Sums of squares for the XZ chain with second-neighbour bonds

Each site n ∈ ℤ has a spin ½, with Pauli matrices Xₙ, Yₙ, Zₙ, and

H = Σₙ [−XₙXₙ₊₁ − 0.5 ZₙZₙ₊₁ + 0.25 (XₙXₙ₊₂ + ZₙZₙ₊₂)].

Bound the ground-state energy per site, e, by writing H as a constant plus squares.

Bounds are rounded outwards (lower ones down, upper ones up), but values after ≈ are rounded to the nearest. Gaps come from the printed numbers.

Term by term, e ≥ −2. Anticommuting terms do better: (−X₁X₂ − 0.5Z₂Z₃)² = 1.25 and (0.25X₁X₃ + 0.25Z₃Z₅)² = 0.125, so e ≥ −√1.25 − √0.125 ≥ −1.472.

A square A†A has a nonnegative mean, and a Pauli string's lies in [−1, 1]. Write ≃ for equality once summed over translates.
A = 5 − 3X₁X₂ − Z₁Z₂ − 2X₂X₃ + Y₂Y₃ − Z₂Z₃ + Z₁Z₃ has A†A = 42 − 30X₁X₂ − 6Y₁Y₂ − 12Z₁Z₂ − 18X₂X₃ + 6Y₂Y₃ − 8Z₂Z₃ + 12X₁X₃ + 12Z₁Z₃ ≃ 42 − 48X₁X₂ − 20Z₁Z₂ + 12X₁X₃ + 12Z₁Z₃.
The summand of H is then ≃ (1/48) A†A − 7/8 − (1/12) Z₁Z₂, so e ≥ −7/8 − 1/12 = −23/24 ≈ −0.9583.

A better choice:
B = 1 − 4X₁X₂ + Z₁Z₂ − 10X₂X₃ + 4Z₂Z₃ + 11X₁X₃ has B†B = 255 − 228X₁X₂ + 8Y₁Y₂ + 2Z₁Z₂ − 108X₂X₃ + 80Y₂Y₃ + 8Z₂Z₃ + 102X₁X₃ + 8Z₁Z₃ ≃ 255 − 336X₁X₂ + 88Y₁Y₂ + 10Z₁Z₂ + 102X₁X₃ + 8Z₁Z₃.
C = 10 − 3X₁X₂ − 4Z₁Z₂ − 5X₂X₃ − 3Z₂Z₃ + 3Z₁Z₃ has C†C = 168 − 60X₁X₂ − 24Y₁Y₂ − 98Z₁Z₂ − 100X₂X₃ − 30Y₂Y₃ − 84Z₂Z₃ + 30X₁X₃ + 84Z₁Z₃ ≃ 168 − 160X₁X₂ − 54Y₁Y₂ − 182Z₁Z₂ + 30X₁X₃ + 84Z₁Z₃.
The summand of H is then ≃ 0.00163 B†B + 0.00282 C†C − 0.88941 − 0.00112 X₁X₂ + 0.00884 Y₁Y₂ − 0.00306 Z₁Z₂ − 0.00086 X₁X₃ + 0.00008 Z₁Z₃, so e ≥ −0.90337, after subtracting the sizes of the leftover strings.

A better choice:
D = 3 − 3X₂X₃ − Y₂Y₃ − Z₂Z₃ − 5X₃X₄ + Z₃Z₄ + Z₁Z₃ + 5X₂X₄ has D†D = 72 − 2Z₁Z₂ − 70X₂X₃ − 12Y₂Y₃ − 12Z₂Z₃ − 60X₃X₄ + 10Y₃Y₄ + 6Z₃Z₄ + 6Z₁Z₃ + 60X₂X₄ − 2Z₂Z₄ + 2Z₁Z₄ + 10Z₁X₂Z₃X₄ ≃ 72 − 130X₁X₂ − 2Y₁Y₂ − 8Z₁Z₂ + 60X₁X₃ + 4Z₁Z₃ + 2Z₁Z₄ + 10Z₁X₂Z₃X₄.
E = 4 − 8Y₂Y₃ − 12Z₂Z₃ + 7X₃X₄ − 7Z₃Z₄ + 4Z₁Z₃ + 4Z₂Z₄ − 9X₃X₅ has E†E = 435 − 96Z₁Z₂ − 192X₂X₃ − 64Y₂Y₃ − 152Z₂Z₃ + 56X₃X₄ + 98Y₃Y₄ − 152Z₃Z₄ − 126X₄X₅ + 32Z₁Z₃ + 200Z₂Z₄ − 72X₃X₅ − 56Z₁Z₄ + 32Z₁Z₂Z₃Z₄ − 72Z₂X₃Z₄X₅ ≃ 435 − 262X₁X₂ + 34Y₁Y₂ − 400Z₁Z₂ − 72X₁X₃ + 232Z₁Z₃ − 56Z₁Z₄ − 72Z₁X₂Z₃X₄ + 32Z₁Z₂Z₃Z₄.
F = 2 + X₁X₂ − 3Y₁Y₂ − 5Z₁Z₂ − 2X₂X₃ − Z₂Z₃ + 3Z₁Z₃ − Z₂Z₄ has F†F = 54 − 26X₁X₂ − 2Y₁Y₂ − 20Z₁Z₂ − 8X₂X₃ − 4Y₂Y₃ − 34Z₂Z₃ + 2Z₃Z₄ − 4X₁X₃ + 22Z₁Z₃ − 4Z₂Z₄ + 10Z₁Z₄ − 6Z₁Z₂Z₃Z₄ ≃ 54 − 34X₁X₂ − 6Y₁Y₂ − 52Z₁Z₂ − 4X₁X₃ + 18Z₁Z₃ + 10Z₁Z₄ − 6Z₁Z₂Z₃Z₄.
The summand of H is then ≃ 0.0053 D†D + 0.00074 E†E + 0.0031 F†F − 0.8709 − 0.01172 X₁X₂ + 0.00404 Y₁Y₂ − 0.0004 Z₁Z₂ − 0.00232 X₁X₃ + 0.00132 Z₁Z₃ − 0.00016 Z₁Z₄ + 0.00028 Z₁X₂Z₃X₄ − 0.00508 Z₁Z₂Z₃Z₄, so e ≥ −0.89622, after subtracting the sizes of the leftover strings.

Matrix-product states of bond dimension χ give e ≤ −0.842 (χ = 2), −0.8474 (χ = 4) and −0.8476 (χ = 8 to 32). From its unrounded means, the best has ⟨D†D⟩ = 0.95, ⟨E†E⟩ = 23.05 and ⟨F†F⟩ = 5.04. With their weights these contribute 0.0050 + 0.0171 + 0.0156 = 0.0377 to its excess of about 0.0486 over −0.89622, and the leftover strings the rest. The best product state found has −0.7500, which puts the correlation energy at about 0.0976. Gaps to −0.8476 below are fractions of that.

A semidefinite program finds the best squares built from all strings, of limited length, in a window of sites, with leftover terms of H bounded by their size:

most factors | most sites spanned | window | strings | e ≥ | gap | time
1 | 1 | 4 | 13 | −1.12501 | 284% | 0.02 s
1 | 1 | 12 | 37 | −1.12501 | 284% | 0.02 s
2 | 2 | 4 | 40 | −0.927 | 81% | 0.01 s
2 | 2 | 10 | 112 | −0.909 | 63% | 0.05 s
2 | 3 | 6 | 100 | −0.871 | 24% | 0.04 s
3 | 3 | 4 | 112 | −0.896 | 50% | 0.03 s
3 | 3 | 6 | 208 | −0.867 | 20% | 0.1 s
2 | 3 | 10 | 184 | −0.864 | 17% | 0.2 s
3 | 3 | 8 | 304 | −0.8569 | 9.5% | 0.7 s
3 | 3 | 12 | 496 | −0.8534 | 5.9% | 5 s
3 | 4 | 6 | 397 | −0.867 | 20% | 0.5 s
4 | 4 | 6 | 640 | −0.867 | 20% | 2 s

So −0.8534 ≤ e ≤ −0.8476. The lower bound comes from the row (3, 3, 12), by a separate certificate that is not printed. The row (2, 3, 10) falls from −0.864 to −0.871 when the squares may not use Xₙ anywhere, −0.868 without XₙXₙ₊₁, −0.868 without XₙXₙ₊₂, −0.86601 without the identity, −0.866 without Zₙ, −0.865 without YₙXₙ₊₁, −0.865 without XₙYₙ₊₁ and −0.865 without ZₙYₙ₊₁. Other strings, which it uses no more than these, were not tested.

uncertified mean | best row's optimum | trial state
XₙXₙ₊₁ | 0.848 | 0.862
ZₙZₙ₊₁ | 0.374 | 0.348
XₙXₙ₊₂ | 0.700 | 0.729
ZₙZₙ₊₂ | 0.025 | 0.024
YₙYₙ₊₁ | −0.394 | −0.366
ZₙZₙ₊₃ | 0.006 | −0.005
ZₙXₙ₊₁Zₙ₊₂Xₙ₊₃ | −0.088 | −0.078
ZₙZₙ₊₁Zₙ₊₂Zₙ₊₃ | 0.283 | 0.204